Quantum energy of scalar vibrations on a three-dimensional net with coordination 6 and 7 at T = 1/8

The infinite net has sites A, B and C in each cell (r₁,r₂,r₃). The bonds are A–A(0,1,0), A–A(0,0,1), A–B(−1,0,0), A–C, A–C(0,−1,−1), B–B(0,1,0), B–B(0,0,1), B–C, C–C(0,1,0), C–C(0,0,1) and their translates, where a bare letter means cell 0. Each site has one displacement u, with mass 1. Bonds have energy ½κ(u − u′)², with κ = 1 on every bond. With ħ and Boltzmann's constant 1, bound W, the excess of the quantum over the classical mean energy per mode.

Bounds are rounded outwards (lower ones down, upper ones up), and the gaps between them come from the printed numbers.

W is the mean of g = T(y coth y − 1), y = 4√x, over the eigenvalues x = ω² of D, the matrix of force constants. As a sum of 2Tx/(x + ν²) over Matsubara frequencies ν, g(x) has derivatives of alternating sign. The largest absolute row sum of D is 14, so x ≤ 14.

Summing the squares in a row of Dᵏ gives the diagonal of D²ᵏ.
At A and C, D²: 7² + 7×1² = 56; D⁴: 56² + 6×14² + 13² + 2×4² + 2×3² + 10×2² + 7×1² = 4578; D⁶: 489² + 2×170² + 4×168² + 143² + 2×84² + 2×63² + 6×42² + 4×39² + 4×21² + 3×20² + 4×9² + 4×7² + 8×6² + 20×3² + 8×1² = 472944.
At B, D²: 6² + 6×1² = 42; D⁴: 42² + 2×13² + 4×12² + 12×2² + 8×1² = 2734; D⁶: 326² + 2×143² + 4×123² + 8×39² + 4×36² + 4×20² + 4×18² + 4×7² + 8×6² + 24×3² + 8×1² = 228646.

For k = 0, 1, …, the moments mₖ = ⟨xᵏ⟩ begin 1, 20/3, 154/3, 1304/3, 11890/3, 115220/3, 1174534/3, 12485080/3. The means of (14 − x)xᵏ begin 22/3, 42, 284, 2122, 17080, 146182.

A Gauss, Radau or Lobatto rule replaces the spectrum by a few weighted nodes with the same moments up to order K, fixing none, one or both ends of x's range as nodes. The others are the roots of a polynomial that is orthogonal under the weight which vanishes at those ends. The rule integrates a Hermite interpolant of g, whose remainder has one sign, so rules with a node at 0 give lower bounds and the others upper bounds.
K = 1: Lobatto gives (11/21) g(0) + (10/21) g(14), so W ≥ 0.831.
   Gauss gives g(20/3), so W ≤ 1.166.
K = 2: Radau gives (31/231) g(0) + (200/231) g(77/10), so W ≥ 1.093.
   Radau gives (242/273) g(63/11) + (31/273) g(14) ≈ 0.9499 + 0.1982, so W ≤ 1.149.
K = 3: Lobatto gives (239/2982) g(0) + 0.8581 g(142/21) + (197/3192) g(14) ≈ 0 + 1.008 + 0.108, so W ≥ 1.116.
   Gauss, from the roots of 31x² − 416x + 1182, gives 0.5082 g(4.085) + 0.4918 g(9.335) ≈ 0.450 + 0.690, so W ≤ 1.140.
K = 4: Radau, from the roots of 197x² − 3082x + 10887, gives (151/3629) g(0) + 0.649726 g(5.38821) + 0.308665 g(10.2565) ≈ 0 + 0.67287 + 0.45568, so W ≥ 1.1285.
   Radau, from the roots of 239x² − 2725x + 6351, gives 0.3379 g(3.266) + 0.6320 g(8.135) + (151/5015) g(14) ≈ 0.2631 + 0.8223 + 0.0526, so W ≤ 1.1380.
K = 5: Lobatto, from the roots of 2117x² − 28678x + 86959, gives 0.02830 g(0) + 0.48915 g(4.5822) + 0.4628 g(8.964) + 0.01976 g(14) ≈ 0 + 0.46240 + 0.63496 + 0.03450, so W ≥ 1.1318.
   Gauss, from the roots of 1359x³ − 27818x² + 163093x − 250008, gives 0.1924 g(2.401) + 0.64814 g(6.8012) + 0.159447 g(11.2677) ≈ 0.12501 + 0.76413 + 0.24768, so W ≤ 1.1369.
K = 6: Radau, from the roots of 20834x³ − 476799x² + 3287804x − 6614609, gives 0.01750 g(0) + 0.30170 g(3.5788) + 0.57327 g(7.5382) + 0.107533 g(11.7686) ≈ 0 + 0.24766 + 0.71532 + 0.17101, so W ≥ 1.1339.
   Radau, from the roots of 51677x³ − 935660x² + 4809129x − 6261078, gives 0.1380 g(1.984) + 0.583584 g(6.08614) + 0.26651 g(10.036) + 0.011885 g(14) ≈ 0.07994 + 0.64691 + 0.38883 + 0.02075, so W ≤ 1.1365.

Gaps are relative to the last row's midpoint, W ≈ 1.14, and some odd K are skipped.
K | W ≥ | W ≤ | gap/W
6 | 1.1339 | 1.1365 | 0.23%
7 | 1.1346 | 1.1362 | 0.14%
8 | 1.13521 | 1.13601 | 0.070%
10 | 1.13557 | 1.13587 | 0.026%
12 | 1.13569 | 1.13581 | 0.011%
14 | 1.135739 | 1.135784 | 0.0039%
16 | 1.135756 | 1.135775 | 0.0017%
These rules and 16 exact moments took 0.1 s. The Wigner–Kirkwood series begins 40/9 − 4928/135 + 1335296/2835 − 19480576/2835 ≈ −6433, with growing terms. Over a range of T, K = 8 gives:
T | W ≥ | W ≤
1/2 | 0.785745 | 0.785747
1/4 | 1.01186 | 1.01199
1/8 | 1.13521 | 1.13601
1/16 | 1.1971 | 1.1985
1/32 | 1.2281 | 1.2298

The derivatives of √x and ln x alternate too, so the K = 16 rules put the zero-point energy per mode at 1.26054 ≤ ⟨ω⟩/2 ≤ 1.26073. For the classical free energy T⟨ln(ω/T)⟩ they give only the upper bound 0.3717, since the lower rule has a node at ω = 0.